Temple and Lehmann bounds for a string-breaking potential for charmonium in the s wave

In the continuum in three dimensions, H = −0.625∇² + V(r), in GeV and GeV⁻¹, for two quarks of mass 1.6, with V(r) = −0.5/r + 4(1 − e^(−0.05r)). Bound the lowest level E with ℓ = 0, using N-term polynomials in r times r e^(−0.8r) or in r² times r e^(−0.175r²) as reduced radial functions. Errors are relative to the binding energy below V(∞) = 4.

Bounds are rounded outwards (lower ones down, upper ones up), and Temple's parameter ρ is rounded down. Errors and the gap come from the printed numbers.

Temple's bound, E ≥ ⟨H⟩ − σ²/(ρ − ⟨H⟩) with σ² = ⟨H²⟩ − ⟨H⟩², follows from (H − E)(H − ρ) ≥ 0. It needs a ρ above ⟨H⟩ and no higher than the rest of this sector's spectrum. Interval arithmetic shows V ≥ 1.0484 − 0.01134/sinh²(0.3r) − 1.4836275 sech²(0.3r). That Pöschl–Teller potential, a constant plus 0.625[α²s(s − 1)/sinh²(αr) − α²b(b + 1) sech²(αr)] with α = 0.3, s = 0.72 and b = 4.66, adds 0.625[−α²(b − s − 2n)²] to that constant for n nodes. It therefore has its second level at 1.0484 + 0.625[−(0.3·1.94)²] ≈ 0.8367, so take ρ = 0.83. For reference, node counting gives 0.33502678 < E < 0.33502679. The tables give the N-term Ritz upper bound, that state's variance and Temple bound, and Lehmann's lower bound. Brackets give errors from the middle of the node count's interval.

For u = r e^(−0.8r), Hu/u = 0.5/r + 3.6 − 4e^(−0.05r). ⟨1/r⟩ = 4/5 = 0.8 and ⟨e^(−0.05r)⟩ = 32768/35937 ≈ 0.911818, so ⟨H⟩ ≈ 0.352728. The square is 0.25/r² + 3.6/r + 12.96 − 4e^(−0.05r)/r − 28.8e^(−0.05r) + 16e^(−0.1r), so ⟨H²⟩ ≈ 0.320000 + 2.880000 + 12.960000 − 3.008999 − 26.260356 + 13.339304 ≈ 0.22995 and σ² ≈ 0.10553. Temple subtracts 0.10553/0.47727 ≈ 0.2211.
With u normalized and ru added, the matrices of 1, H and H² are S ≈ [[1, 1.875], [1.875, 4.6875]], H ≈ [[0.352728, 0.618597], [0.618597, 2.36137]] and G ≈ [[0.229949, −0.0394475], [−0.0394475, 2.11396]]. From the unrounded entries, Ritz's equation is λ² − 1.44644λ + 0.384222 ≈ 0. Lehmann's bound, the best Temple bound in the span, is the root below ρ of det(G − ρH − λ(H − ρS)), here λ² − 6.79245λ + 2.11188 ≈ 0.
N | Ritz | its σ² | its Temple bound | Lehmann
1 | 0.353 (0.49%) | 0.106 | 0.13 (5.6%) | 0.13 (5.6%)
2 | 0.351 (0.44%) | 0.0677 | 0.20 (3.7%) | 0.3266 (0.23%)
3 | 0.3365 (0.040%) | 0.00237 | 0.3316 (0.094%) | 0.3338 (0.033%)
4 | 0.33519 (0.0045%) | 0.00292 | 0.3292 (0.16%) | 0.33408 (0.026%)
6 | 0.335047 (0.00055%) | 0.000128 | 0.33478 (0.0067%) | 0.334968 (0.0016%)
8 | 0.33502758 (0.000022%) | 0.0000245 | 0.334978 (0.0013%) | 0.3350192 (0.00021%)
At N = 8 (0.1 s), the Ritz state's innermost 1% of probability carries 86% of σ², and its outermost 1% carries 2%. The node count's ρ = 0.905 would take Lehmann's bound to 0.3350229 (0.00011%).

For u = r e^(−0.175r²), Hu/u = −0.5/r + 4.65625 − 0.0765625r² − 4e^(−0.05r). ⟨1/r⟩ = √35/(5√π) ≈ 0.6675581, ⟨r²⟩ = 30/7 ≈ 4.285714 and ⟨e^(−0.05r)⟩ ≈ 0.9097724, so ⟨H⟩ ≈ 0.355256. The square is 0.25/r² − 4.65625/r + 21.6806640625 + 0.0765625r − 0.71298828125r² + 0.00586181640625r⁴ + 4e^(−0.05r)/r − 37.25e^(−0.05r) + 0.6125r²e^(−0.05r) + 16e^(−0.1r), so ⟨H²⟩ ≈ 0.175000 − 3.108317 + 21.680664 + 0.146028 − 3.055664 + 0.179443 + 2.479423 − 33.889021 + 2.313514 + 13.264022 ≈ 0.18509 and σ² ≈ 0.05888. Temple subtracts 0.05888/0.4747 ≈ 0.1240.
Adding r²u gives S ≈ [[1, 4.28571], [4.28571, 30.6122]], H ≈ [[0.355256, 1.54929], [1.54929, 19.1549]] and G ≈ [[0.185092, 0.699586], [0.699586, 16.4892]]. From the unrounded entries, Ritz's equation is λ² − 1.36795λ + 0.359708 ≈ 0. Lehmann's is λ² − 1.83346λ + 0.384493 ≈ 0.
N | Ritz | its σ² | its Temple bound | Lehmann
1 | 0.356 (0.57%) | 0.0589 | 0.23 (2.9%) | 0.23 (2.9%)
2 | 0.3552 (0.55%) | 0.0597 | 0.22 (3.1%) | 0.241 (2.6%)
3 | 0.3425 (0.20%) | 0.0483 | 0.243 (2.5%) | 0.274 (1.7%)
4 | 0.3412 (0.17%) | 0.0471 | 0.244 (2.5%) | 0.276 (1.6%)
6 | 0.3384 (0.092%) | 0.0415 | 0.253 (2.2%) | 0.285 (1.4%)
8 | 0.3372 (0.059%) | 0.0378 | 0.260 (2.0%) | 0.289 (1.3%)
At N = 8 (2.0 s), the Ritz state's innermost 1% of probability carries 82% of σ², and its outermost 1% carries 1%.

With ρ = 0.83, the tables give at best 0.3350192 ≤ E ≤ 0.33502758, a gap of 0.00023%.